Onsager's lower bound for Ir⁴⁵⁺

Ir⁴⁵⁺ (germanium-like iridium) has 32 electrons and a fixed nucleus, with H = Σᵢ(−½∇ᵢ² − 77/rᵢ) + W (continuum, nonrelativistic, atomic units), where W sums 1/rᵢⱼ over 496 pairs. Bound its lowest energy E by replacing W with a one-electron potential.

Bounds are rounded outwards (lower ones down, upper ones up). Gaps and percentages come from the printed numbers.

The Hartree–Fock determinant [Ar] 3d¹⁰ 4s² 4p² ³P gives E ≤ −15426. Its repulsion, 2834, is a spherical Hartree energy of 3074 less X = 240 for exchange and self-interaction. Dropping W leaves hydrogenic shells with 2, 8, 18 and 4 electrons, so E ≥ −77²(2/2 + 8/8 + 18/18 + 4/32) ≥ −18529.

Smear each electron into a unit cloud ∝ exp(−|x − xᵢ|²/s²). By Newton's theorem two clouds repel by at most 1/rᵢⱼ, and the 32 clouds minus any screening charge σ have positive Coulomb energy, a square that we drop. If σ is a sum of Gaussians with charges q and radii a,

W ≥ Σᵢu(rᵢ) − D,  u(r) = Σq erf(r/√(a² + s²))/r − 1/(√(2π)s),  D = ΣΣqq′/√(π(a² + a′²)).

The electrons are now independent, so E is at least the sum of the 32 lowest levels of −½∇² − 77/r + u, less D. One Gaussian, with q = 28.7, a = 0.12 and s = 0.041, makes u = 28.7 erf(r/√0.016081)/r − 1/(0.041√(2π)) and D = 28.7²/(0.12√(2π)) ≤ 2738.38. Sturm counts bound the levels from below, per electron: 1s² −2721.48, 2s² −527.40, 2p⁶ −519.14, 3s² −187.55, 3p⁶ −180.31, 3d¹⁰ −163.29, 4s² −100.87, 4p² −97.77, so E ≥ −13099.74 − 2738.38 ≥ −15839.

Mean radii run from 0.020 to 0.40, so let each electron take, at each r, the allowed s that makes u largest. Each row refits the parameters (the first four rows start from the later ones), and its gap is measured from −15426.

Gaussians in σ | total charge | allowed widths | E ≥ | gap | gap/X | seconds
1 | 28.7 | 0.041 | −15839 | 413 | 1.72 | 1
4 | 32.1 | 0.037 | −15782 | 356 | 1.48 | 0.8
4 | 32 | 0.024, 0.06 | −15696 | 270 | 1.13 | 0.9
4 | 32 | 0.02, 0.04, 0.08 | −15677 | 251 | 1.05 | 1
1 | 27.7 | all | −15760 | 334 | 1.39 | 0.6
2 | 30.9 | all | −15658 | 232 | 0.967 | 0.8
3 | 31.5 | all | −15651 | 225 | 0.938 | 2
4 | 32 | all | −15650 | 224 | 0.933 | 3

Of the first row's gap, more Gaussians alone remove 14%, free widths alone 19%, and both 46%.

With the single width 0.037, (q, a) = (1.1, 0.04), (5.4, 0.056), (18.2, 0.14), (7.4, 0.3) gives D ≤ 2861.68 and, per electron, the lower bounds 1s² −2697.77, 2s² −521.29, 2p⁶ −509.60, 3s² −184.07, 3p⁶ −177.06, 3d¹⁰ −161.77, 4s² −95.53, 4p² −92.38, so E ≥ −12919.74 − 2861.68 ≥ −15782.

The last row's (q, a) = (1.7, 0.019), (5.6, 0.053), (16.9, 0.14), (7.8, 0.31) gives D ≤ 2964.71 (the unrounded sum of self-energies near 60.7, 236, 814, 78.3 and cross terms near 191, 229, 48.2, 713, 157, 437). At a few radii, with one term for each Gaussian and the smeared electron's self-energy last, adding the terms as rounded:

r | best s | u(r) | screened charge 77 − ru
0.01 | 0.013 | 78 + 115 + 135 + 28 − 31 = 325 | 73.8
0.02 | 0.016 | 63 + 109 + 134 + 28 − 25 = 309 | 70.8
0.05 | 0.025 | 33.2 + 86.5 + 128.8 + 28.1 − 16.0 = 260.6 | 64.0
0.1 | 0.040 | 17.0 + 54.1 + 113.0 + 27.2 − 10.0 = 201.3 | 56.9
0.2 | 0.069 | 8.5 + 28.0 + 78.6 + 24.4 − 5.8 = 133.7 | 50.3
0.5 | 0.20 | 3.40 + 11.19 + 33.67 + 14.74 − 1.99 = 61.01 | 46.5
1 | 0.45 | 1.70 + 5.59 + 16.85 + 7.72 − 0.89 = 30.97 | 46.0

Its lowest levels, beside those of the bare nucleus:

subshell | electrons | −77²/2n² | level ≥ | running sum
1s | 2 | −2965 | −2654.20 | −5308.40
2s | 2 | −741 | −514.34 | −6337.08
2p | 6 | −741 | −499.06 | −9331.44
3s | 2 | −329 | −180.67 | −9692.78
3p | 6 | −329 | −173.52 | −10733.90
3d | 10 | −329 | −160.12 | −12335.10
4s | 2 | −185 | −88.95 | −12513.00
4p | 2 | −185 | −85.77 | −12684.54

So E ≥ −12684.54 − 2964.71 ≥ −15650, and the gap of 224 is 1.5% of the upper bound's size and 7.9% of the repulsion. Deleting each Gaussian in turn, without refitting, costs 54, 255, 857 and 78.

Evaluating each step in the determinant splits the gap (uncertified):

source | first row | last row
smearing | 201.5 | 98.9
square: clouds about their spherical mean | 153.6 | 122.7
square: that mean minus σ | 50.6 | 0.3
the rest: orbital relaxation, mesh and rounding | 7.3 | 2.1

The hole energy, u minus the potential of σ, stands in for exchange. Per electron:

orbital | ⟨r⟩ | s there | exchange | hole energy | ratio
1s | 0.020 | 0.016 | −27.0 | −41.1 | 1.5
2s | 0.083 | 0.035 | −11.0 | −19.1 | 1.7
2p | 0.070 | 0.031 | −10.9 | −21.3 | 2.0
3s | 0.21 | 0.073 | −5.31 | −9.58 | 1.8
3p | 0.20 | 0.069 | −5.14 | −10.2 | 2.0
3d | 0.17 | 0.059 | −4.95 | −10.8 | 2.2
4s | 0.40 | 0.15 | −1.93 | −4.69 | 2.4
4p | 0.40 | 0.15 | −2.03 | −4.83 | 2.4

Summed over the determinant's electrons, hole energies overshoot exchange by 28, 79, 97 and 11 in shells n = 1, 2, 3 and 4. The gap is 2.7 times the 4p orbital's binding energy, 84.2.